Handy–Bessis bounds for the potential −5/r + 0.5r (two dimensions, ℓ = 1)

A particle in two dimensions has H = ½p² + V(r), with V = −5/r + 0.5r and ħ = m = 1. Its angular momentum is ℓ = 1. Bound the lowest level of this sector, E₀.

Bounds, including derived ones, are rounded outwards (lower ones down, upper ones up). Widths and widening factors come from the printed numbers.

The reduced radial function u obeys −0.5u″ + Uu = Eu, with U = 0.375r⁻² − 5r⁻¹ + 0.5r, and vanishes at the origin like r^(3/2). The lowest state has no node, so μₜ = ∫rᵗ Gu dr, with G = r^(3/2), are the moments of a positive measure. For a test function Gh, (H − E)Gh = GR with
  R = −0.5h″ − 1.5r⁻¹h′ + (0.5r − 5r⁻¹ − E)h.
At E = E₀, ∫GRu dr = 0. Taking h = rᵗ gives
  0.5μₜ₊₁ − Eμₜ − 5μₜ₋₁ − 0.5t(t + 2)μₜ₋₂ = 0
With μ₀ = 1, in terms of E and μ₁,
  μ₋₁ = −0.2E + 0.1μ₁
  μ₂ = 10 − 0.6E + 0.3μ₁ + 2Eμ₁
  μ₃ = 8 + 20E − 1.2E² + 10μ₁ + 0.6Eμ₁ + 4E²μ₁
  μ₄ = 100 + 10E + 40E² − 2.4E³ + 18μ₁ + 40Eμ₁ + 1.2E²μ₁ + 8E³μ₁
  μ₅ = 320 + 385.6E + 8E² + 80E³ − 4.8E⁴ + 107.2μ₁ + 90Eμ₁ + 120E²μ₁ + 2.4E³μ₁ + 16E⁴μ₁

Their Hankel matrix must be positive, also when weighted by r⁻¹. For instance,
  μ₂ − μ₁² = 10 − 0.6E + 0.3μ₁ + 2Eμ₁ − μ₁² ≥ 0
  μ₁μ₃ − μ₂² = −100 + 12E − 0.36E² + 2μ₁ − 19.64Eμ₁ + 1.2E²μ₁ + 9.91μ₁² − 0.6Eμ₁² ≥ 0
Where that fails, some h has R > 0, which the integral above forbids at E₀. At E = −7,
  h = r⁷ + 200r⁶ − 1800r⁵ + 6600r⁴ − 12700r³ + 14000r² − 8670r + 2570
  h′ = 7r⁶ + 1200r⁵ − 9000r⁴ + 26400r³ − 38100r² + 28000r − 8670
  h″ = 42r⁵ + 6000r⁴ − 36000r³ + 79200r² − 76200r + 28000
  R = 0.5r⁸ + 107r⁷ + 495r⁶ − 10331.5r⁵ + 44050r⁴ − 83400r³ + 77965r² − 34155r + 5340 + 155r⁻¹
R is positive for r > 0, with minimum 70 at r ≈ 0.534. As h > 0 too, the local energy E + R/h exceeds E, and E₀ > −7 (Barta).
At E = −4,
  h = r⁵ − 10r⁴ + 40r³ − 80r² + 81.7r − 33.9
  h′ = 5r⁴ − 40r³ + 120r² − 160r + 81.7
  h″ = 20r³ − 120r² + 240r − 160
  R = 0.5r⁶ − r⁵ − 25r⁴ + 152.5r³ − 359.15r² + 409.85r − 224.1 + 46.95r⁻¹
R is positive for r > 0, with minimum 0.077 at r ≈ 0.692. Here h changes sign at r ≈ 1.25. Kept only where h < 0, so that hR < 0, the test function is a trial state of energy below E, so E₀ < −4.
The table has the best bounds found as more moments are used, each with an exactly checked h. Diagonalization guides the search for E. The interval's width is relative to the first excitation energy in this sector, E₁ − E₀ ≈ 4.09.

moments up to | matrix size | E₀ | width | seconds
r² | 2 | none | — | 0.02
r⁴ | 3 | [−27.7, −1.7] | 6.4 | 0.05
r⁶ | 4 | [−9.9, −4.2] | 1.4 | 0.04
r⁸ | 5 | [−6.4, −5.02] | 0.34 | 0.04
r¹⁰ | 6 | [−5.45, −5.218] | 0.057 | 0.04
r¹² | 7 | [−5.287, −5.254] | 0.0081 | 0.05
r¹⁴ | 8 | [−5.2635, −5.2595] | 9.8×10⁻⁴ | 0.06
r¹⁶ | 9 | [−5.26062, −5.26020] | 1.0×10⁻⁴ | 0.07
r²⁰ | 11 | [−5.2602839, −5.2602806] | 8.1×10⁻⁷ | 0.1
r²⁴ | 13 | [−5.26028121, −5.26028118] | 7.3×10⁻⁹ | 0.2

With moments up to r¹⁰: leaving out the matrix weighted by r⁻¹ widens the interval to [−5.50, −1.9], by a factor of 16. Any positive factor may multiply both the measure and the test function, which changes the recursion. With moments up to r¹⁰, and factors scaled to the diagonalized state's size:

factor | E₀ | width
exp(−1.4r) | [−5.26046, −5.260264] | 4.8×10⁻⁵
exp(−4r) | [−5.26028121, −5.26028119] | 4.9×10⁻⁹
exp(−10r) | [−34.7, −5.19] | 7.2

With the factor exp(−4r),
  R = −0.5h″ + (4 − 1.5r⁻¹)h′ + (0.5r − 8 + r⁻¹ − E)h
  0.5μₜ₊₁ − [8 + E]μₜ + (4t + 1)μₜ₋₁ − 0.5t(t + 2)μₜ₋₂ = 0
At E = −5.265,
  h = r³ + 2000r² + 9000r + 13520
  h′ = 3r² + 4000r + 9000
  h″ = 6r + 4000
  R = 0.5r⁴ + 997.265r³ − 957r² + 137.5r + 22.8 + 20r⁻¹
R is positive for r > 0, with minimum 9.6 at r ≈ 0.594. Also h > 0, so E₀ > −5.265.
At E = −5.24,
  h = r³ − 5r² − 20r − 29.8
  h′ = 3r² − 10r − 20
  h″ = 6r − 10
  R = 0.5r⁴ − 5.26r³ + 16.8r² − 12.2r + 2.248 + 0.2r⁻¹
R is positive for r > 0, with minimum 0.12 at r ≈ 0.495. Here h changes sign at r ≈ 7.98, so E₀ < −5.24.

moments up to | E₀ with this factor | width | seconds
r² | ≥ −5.59 | — | 0.02
r⁴ | [−5.2637, −5.246] | 0.0043 | 0.03
r⁶ | [−5.26041, −5.260272] | 3.4×10⁻⁵ | 0.03
r⁸ | [−5.26028126, −5.2602800] | 3.1×10⁻⁷ | 0.04
r¹⁰ | [−5.26028121, −5.26028119] | 4.9×10⁻⁹ | 0.05

E₀ is concave in the coefficient of r⁻¹ in V, with slope ⟨r⁻¹⟩. The same method gives E₀ ≥ −5.3747424 at −5.05 and E₀ ≥ −5.1468796 at −4.95. The chords to E₀ ≤ −5.26028119 at −5 put ⟨r⁻¹⟩ in [2.268, 2.290], and diagonalization gives 2.279.

Perturbation theory about the Coulomb potential −6/r, whose lowest state is r^(3/2) exp(−4r), multiplies that state by 1 + h₁ + h₂ + …, with
  h₁ = (32r − 3r²)/48
  h₂ = (15661r² − 3024r³ + 144r⁴)/73728
Its partial sums, of the terms as rounded, compare with the best bounds on E₀ as follows.

order | energy term | sum | (sum − nearer bound)/(E₁ − E₀)
0 and 1 | −61/12 ≈ −5.08333333 | −5.08333333 | 0.043
2 | −3373/18432 ≈ −0.18299696 | −5.26633029 | −0.0015
3 | ≈ 0.00542174 | −5.26090855 | −1.5×10⁻⁴
4 | ≈ 0.00059437 | −5.26031418 | −8.1×10⁻⁶
5 | ≈ 0.00003700 | −5.26027718 | 9.8×10⁻⁷
6 | ≈ −0.00000273 | −5.26027991 | 3.1×10⁻⁷

Let E* be the lowest level for ℓ = 2. With test functions r^(5/2) exp(−4r) h,
  R = −0.5h″ + (4 − 2.5r⁻¹)h′ + (0.5r − 8 + 5r⁻¹ − E)h
  0.5μₜ₊₁ − [8 + E]μₜ + (4t + 5)μₜ₋₁ − 0.5t(t + 4)μₜ₋₂ = 0
  μ₋₁ = 1.6 + 0.2E − 0.1μ₁
  μ₂ = −10 + E + 15.5μ₁ + 2Eμ₁
  μ₃ = −148 − 4E + 2E² + 222μ₁ + 63Eμ₁ + 4E²μ₁
At E = −1.4,
  h = r⁵ − 2r⁴ + 3.5r³ + r² + 1.7r + 1.1
  h′ = 5r⁴ − 8r³ + 10.5r² + 2r + 1.7
  h″ = 20r³ − 24r² + 21r + 2
  R = 0.5r⁶ − 7.6r⁵ + 39.95r⁴ − 87.1r³ + 85.75r² − 34.42r + 2.04 + 1.25r⁻¹
R is positive for r > 0, with minimum 0.11 at r ≈ 1.31. Also h > 0, so E* > −1.4.
At E = −1.25,
  h = r⁵ − 10r⁴ − 16r² − 15r − 6.4
  h′ = 5r⁴ − 40r³ − 32r − 15
  h″ = 20r³ − 120r² − 32
  R = 0.5r⁶ − 11.75r⁵ + 92.5r⁴ − 240.5r³ + 260.5r² − 109.95r + 4.2 + 5.5r⁻¹
R is positive for r > 0, with minimum 0.33 at r ≈ 0.597. Here h changes sign at r ≈ 10.2, so E* < −1.25.
Moments up to r¹⁰ put E* in [−1.308844, −1.3088270], and E* − E₀ in [3.9514371, 3.9514543].